Critical couplings of the Gaussian shell of radius 2, from Birman–Schwinger traces

In the continuum in three dimensions, H = −∇² − g v(r) (ħ = 1, mass ½), with v(r) = e^(−(r − 2)²). Bound states with ℓ = 3 appear at couplings g₁ < g₂ < …. Bound the first two from the sums Tₙ = Σⱼ gⱼ⁻ⁿ, then repeat for ℓ = 4 and for ℓ = 5.

Bounds are rounded outwards (lower ones down, upper ones up). Percentages come from the printed numbers.

At zero energy the radial function is r³f, with f″ + 8f′/r = −g v f and f(0) = 1. It decays when the Jost function D(g) = f(∞) vanishes. Expanding f = Σ(−g)ⁿfₙ gives f₀ = 1 and fₙ₊₁(r) = ∫₀^r s v(s) [1 − (s/r)⁷] fₙ(s) ds/7, and these nested integrals were enclosed with piecewise Taylor polynomials in 0.5 s. With D = Σ(−g)ⁿdₙ:

d₁ = ∫ r v dr/7 ≈ 0.5065392
d₂ ≈ 0.09698338, d₃ ≈ 0.009908989, d₄ ≈ 0.0006317489, d₅ ≈ 0.00002755871, d₆ ≈ 8.746744×10⁻⁷

Decimals are shown rounded, and later steps use unrounded values. D is the determinant Π(1 − g/gⱼ) of a positive kernel, so T₁ = d₁, T₂ = d₁T₁ − 2d₂, and so on by Newton's identities:

T₂ ≈ 0.25658197 − 0.19396675 ≈ 0.06261522
T₃ ≈ 0.03171706 − 0.04912588 + 0.02972697 ≈ 0.01231815
T₄ ≈ 0.0062396234 − 0.0060726351 + 0.0050192912 − 0.0025269955 ≈ 0.002659284
T₅ ≈ 0.0005906178, T₆ ≈ 0.0001324795

Positivity means Tₙ^(−1/n) < g₁ < Tₙ₋₁/Tₙ. By Bonferroni's inequalities, the first zero of D cut off at order n is a lower bound for odd n and an upper one for even n. A validated node count gives 4.43177 < g₁ < 4.43178, and brackets give each printed bound's relative error, from the middle of that interval.

n | Tₙ^(−1/n) | Tₙ₋₁/Tₙ | zero at order n
1 | 1.97 (56%) | none | 1.97 (56%)
2 | 3.99 (10%) | 8.09 (83%) | none
3 | 4.32 (2.5%) | 5.09 (15%) | 3.44 (22%)
4 | 4.403 (0.65%) | 4.64 (4.7%) | none
5 | 4.4232 (0.19%) | 4.503 (1.6%) | 4.340 (2.1%)
6 | 4.4290 (0.063%) | 4.459 (0.61%) | 4.444 (0.28%)

Four traces also define a 2×2 Ritz problem, (T₁ − gT₂)(T₃ − gT₄) = (T₂ − gT₃)², or g² − 38.96652g + 156.9520 = 0. Its roots G₁ ≈ 4.56195 and G₂ ≈ 34.405 give g₁ ≤ 4.57, 1.5 times closer than T₃/T₄, and g₂ ≤ 34.5. Taking G₂⁻⁴ ≈ 7.14×10⁻⁷ out of T₄ raises that trace's bound from 4.40360 to g₁ ≥ 4.40390, which removes 1.1% of its error. Taking G₁⁻² ≈ 0.048051 out of T₂ gives g₂ ≥ 8.2, which is 27% below the node count's g₂ ≈ 11.294.

For ℓ = 4, the kernel is [1 − (s/r)⁹]/9:
d₁ = ∫ r v dr/9 ≈ 0.3939749
d₂ ≈ 0.06235158, d₃ ≈ 0.005474520, d₄ ≈ 0.0003079812
T₂ ≈ 0.15521625 − 0.12470316 ≈ 0.03051309
T₃ ≈ 0.0120213936 − 0.0245649600 + 0.0164235588 ≈ 0.003879992
T₄ ≈ 0.0015286198 − 0.0019025395 + 0.0021568235 − 0.0012319247 ≈ 0.0005509791
Then g² − 56.14123g + 339.9666 = 0, so 6.527 ≤ g₁ ≤ 6.91 and, from T₃, 10.5 ≤ g₂ ≤ 49.3.

For ℓ = 5, the kernel is [1 − (s/r)¹¹]/11:
d₁ = ∫ r v dr/11 ≈ 0.3223431
d₂ ≈ 0.04342695, d₃ ≈ 0.003337560, d₄ ≈ 0.0001677302
T₂ ≈ 0.10390509 − 0.08685390 ≈ 0.01705119
T₃ ≈ 0.005496335 − 0.01399838 + 0.01001268 ≈ 0.001510635
T₄ ≈ 0.00048694284 − 0.00074048127 + 0.00107583956 − 0.00067092085 ≈ 0.0001513803
Then g² − 77.00063g + 655.7569 = 0, so 9.01 ≤ g₁ ≤ 9.76 and, from T₃, 13.2 ≤ g₂ ≤ 67.3.

In these two cases node counts give g₁ ≈ 6.6037 and 9.1805, and g₂ ≈ 14.538 and 18.184, so g₂/g₁ goes from 2.55 to 2.20 and 1.98. Bargmann's 1/T₁ now falls short of g₁ by 62% and 66%, and T₂^(−1/2) by 13% and 17%. These intervals don't order the second ℓ = 3 level and the first ℓ = 5 level, which the node count puts at g ≈ 11.294 and 9.1805.